The saturation field of the spin-½ Heisenberg J₂–J₃ chain

Each site n ∈ ℤ has a spin Sₙ of length ½ (ħ = 1), and

H = H₀ − h Sᶻ_total, with H₀ = Σₙ [Sₙ·Sₙ₊₂ − 1.5 Sₙ·Sₙ₊₃].

Bracket h_sat, the least h at which the polarized state is a ground state.

Bounds are rounded outwards (lower ones down, upper ones up), sometimes with a tiny safety margin, but values after ≈ are rounded to the nearest.

The polarized state has ⟨H₀⟩ = 1/4 − 1.5 × 1/4 = −0.125 per site. A magnon (one spin lowered by a step) of momentum k costs h + T(k), with T(k) = 0.5 + cos 2k − 1.5 cos 3k.

With u = cos k, h + T = h − 6u³ + 2u² + 4.5u − 0.5. This is h at k = 0 and h + 3 at k = π. Over all k, the largest root in h occurs at k ≈ 0.631π. Below it a magnon lowers the energy, so h_sat ≥ h₁ = (−8 + 85√85)/486 ≈ 1.59601.

For each spin let ν = ½ − Sᶻ and β = S⁺. Then, summing the quadratic form over sites, H = const + β†(h + T)β + V, with

V = Σₙ [νₙνₙ₊₂ − 1.5 νₙνₙ₊₃].

Magnons attract through νₙνₙ₊₃, so h₁ might not suffice.

From above, H is the sum of the translates of

K = (1/2) (S₁·S₃ + S₂·S₄) − (3/2) S₁·S₄ − h[(1/4) (Sᶻ₁ + Sᶻ₂ + Sᶻ₃ + Sᶻ₄)],

whose polarized state lies below all its states with 1, 2, 3 and 4 magnons beyond h ≈ 2.00000, 1.679, 0.667 and 0.000, so h_sat ≤ 2.00001. Adding to K the best terms that cancel between translates gives 1.59602.

So 1.59601 ≤ h_sat ≤ 1.59602, which is within 0.00001 of h₁. The upper bound comes from K with the best terms added, by a separate certificate that is not printed.

With coupling g on Sₙ·Sₙ₊₃:

g | h₁ | reached at | best upper bound on S₁…S₆
−0.375 | 1.7598 | k ≈ 0.572π | 1.7724
−0.75 | 1.6670 | k ≈ 0.605π | 1.6671
−2.25 | 1.5672 | k ≈ 0.642π | 1.5672
−3 | 1.5516 | k ≈ 0.648π | 1.5517
−4.5 | 1.5353 | k ≈ 0.654π | 1.5353